Zero-point energy of ³⁹K⁶³Cu from local energies

The ¹Σ⁺ state of ³⁹K⁶³Cu, not rotating, is modelled in cm⁻¹ on the whole line by

H = −0.4262 d²/dx² + V, V = 12980y² − 600y³ + 700y⁴, y = 1 − e⁻ˣ < 1.

Here x = 0.78(r − 2.959) for a bond length r in Å, and the reduced mass 24.064 u gives the kinetic coefficient K = 0.4262. V was fitted to CCSD(T)/def2-TZVPP energies from 2.59 to 3.46 Å (rms error 0.5 cm⁻¹ about its unrounded minimum) and made to keep a single well outside that range; the rounded numbers define H.

Enclose the lowest eigenvalue E₀, and test the spectroscopic formulas for ³⁹K⁶³Cu against it. All claims are about this model, not about experiment.

Bounds, including any figure marked "at least", are rounded outwards (lower ones down, upper ones up). Slacks and percentages come from the printed numbers.

Expanding, V = 12980(x² − 1.046x³ + 0.7066x⁴ + …). Perturbation theory then gives levels Y₀₀ + ωₑ(v + ½) − ωₑxₑ(v + ½)², with ωₑ = 2√(0.4262·12980) = 148.7558537, ωₑxₑ = 0.4229823 and Dunham's constant Y₀₀ = 0.0108826.

A Morse curve D(y − η)² has levels (2v + 1)√(KD)(1 − η) − K(v + ½)². With D = 12853.7 and η = 4×10⁻⁵, V minus that curve is about −2.057×10⁻⁵ + 1.028y + 126.3y² − 600y³ + 700y⁴, which is at least −0.003 (lowest at y = −0.004). So

E₀ ≥ √(0.4262·12853.7)·0.99996 − 0.4262/4 − 0.003 ≥ 73.902.

For A = d/dx + W(y), H = K A†A + U with U = V − KW² + K(1 − y)dW/dy, so E₀ ≥ min U. A linear W repeats the Morse comparison. A term wy² in W would cancel the −600y³ at w ≈ −4.03, and keeps U bounded below for |w| < √(700/0.4262) = 40.5. Take

W = −0.5231 + 174.55y − 4.03y²,
U ≈ 74.2766 + 0.001794y − 3.697y² − 0.3907y³ + 693.1y⁴.

U has minima 74.2716 at y = −0.052 and 74.2717 at y = 0.052, so E₀ ≥ 74.271. That removes 97% of the Morse bound's slack. It is still 0.012 under the best upper bound below, 74.28301615. In an uncertified grid solution the discarded K⟨A†A⟩ accounts for under 10⁻⁵ cm⁻¹, and the rest is the mean of U above the bound.

From above, take φ = exp(−174.07x − 174.6e⁻ˣ). Integrating by parts, 349.2⟨yⁿ⁺¹⟩ = (1.06 − n)⟨yⁿ⟩ + n⟨yⁿ⁻¹⟩, so ⟨y⟩ = 0.003036, ⟨y²⟩ = 0.0028642100, ⟨y³⟩ = 9.675×10⁻⁶ and ⟨y⁴⟩ = 2.4553×10⁻⁵. The kinetic energy is 0.4262·174.07/2, and

E₀ ≤ ⟨H⟩ ≈ 37.094317 + 37.177446 − 0.005805 + 0.017187, at most 74.28315.

The local energy Hφ/φ ≈ 74.2948 + 4.465y − 12.78y² − 600y³ + 700y⁴ has variance σ² = 0.055983. Also V ≥ 12850y², which puts E₁ above 221. Temple's inequality, E₀ ≥ ⟨H⟩ − σ²/(E₁ − ⟨H⟩), then lowers ⟨H⟩ by 0.055983/(221 − 74.28315) ≈ 0.000382, to E₀ ≥ 74.28276.

Now multiply φ by a polynomial F(y). Any positive ψ gives Barta's bound E₀ ≥ min Hψ/ψ, which is the factorization with W = −ψ′/ψ; a linear program chooses F for it. Temple's bound uses the F of lowest energy (Ritz's). Each slack is the distance below 74.28301615, relative to the anharmonic shift |E₀ − ωₑ/2| = 0.0949.

degree ≤ | Barta | slack | Temple | slack | Ritz (upper) | time
0 | 31.973 | 44600% | 74.28276 | 0.27% | 74.28315 | 200 ms
2 | 72.878 | 1480% | 74.28276 | 0.27% | 74.28314 | 400 ms
4 | 74.2745 | 9.0% | 74.28301613 | 2.1×10⁻⁵% | 74.28301615 | 500 ms
6 | 74.2830090 | 0.0075% | 74.28301614 | 1.1×10⁻⁵% | 74.28301615 | 800 ms
8 | 74.28301556 | 0.00062% | 74.28301614 | 1.1×10⁻⁵% | 74.28301615 | 1.4 s

Barta's certificate for degree ≤ 4 is F = 1 − 0.00698y + 0.02y² + 1.353y³ + 0.71y⁴. Its local energy dips to 485 at y = −1.205, 74.27451 at y = −0.050 and 74.27466 at y = 0.050, while φ has an rms width of 0.053 in y. Sturm's theorem shows that neither F nor (H − 74.2745)(Fφ)/φ has a root with y ≤ 1.

Barta's bound passes Temple's for φ alone at degree 6. For ³⁹K⁶³Cu the best enclosure is 74.28301614 ≤ E₀ ≤ 74.28301615 cm⁻¹. Hence ωₑ/2 = 74.3779 is too high by at least 0.094, ωₑ/2 − ωₑxₑ/4 = 74.2722 is too low by at least 0.010 and ωₑ/2 − ωₑxₑ/4 + Y₀₀ = 74.2830639 is too high by at least 4.7×10⁻⁵.

Gaps and ratios use the printed bounds unless stated. Intermediate decimals and uncertified values are each rounded from full precision. The final lower bound is the table's at degree 6, and the worked certificates are lower rungs.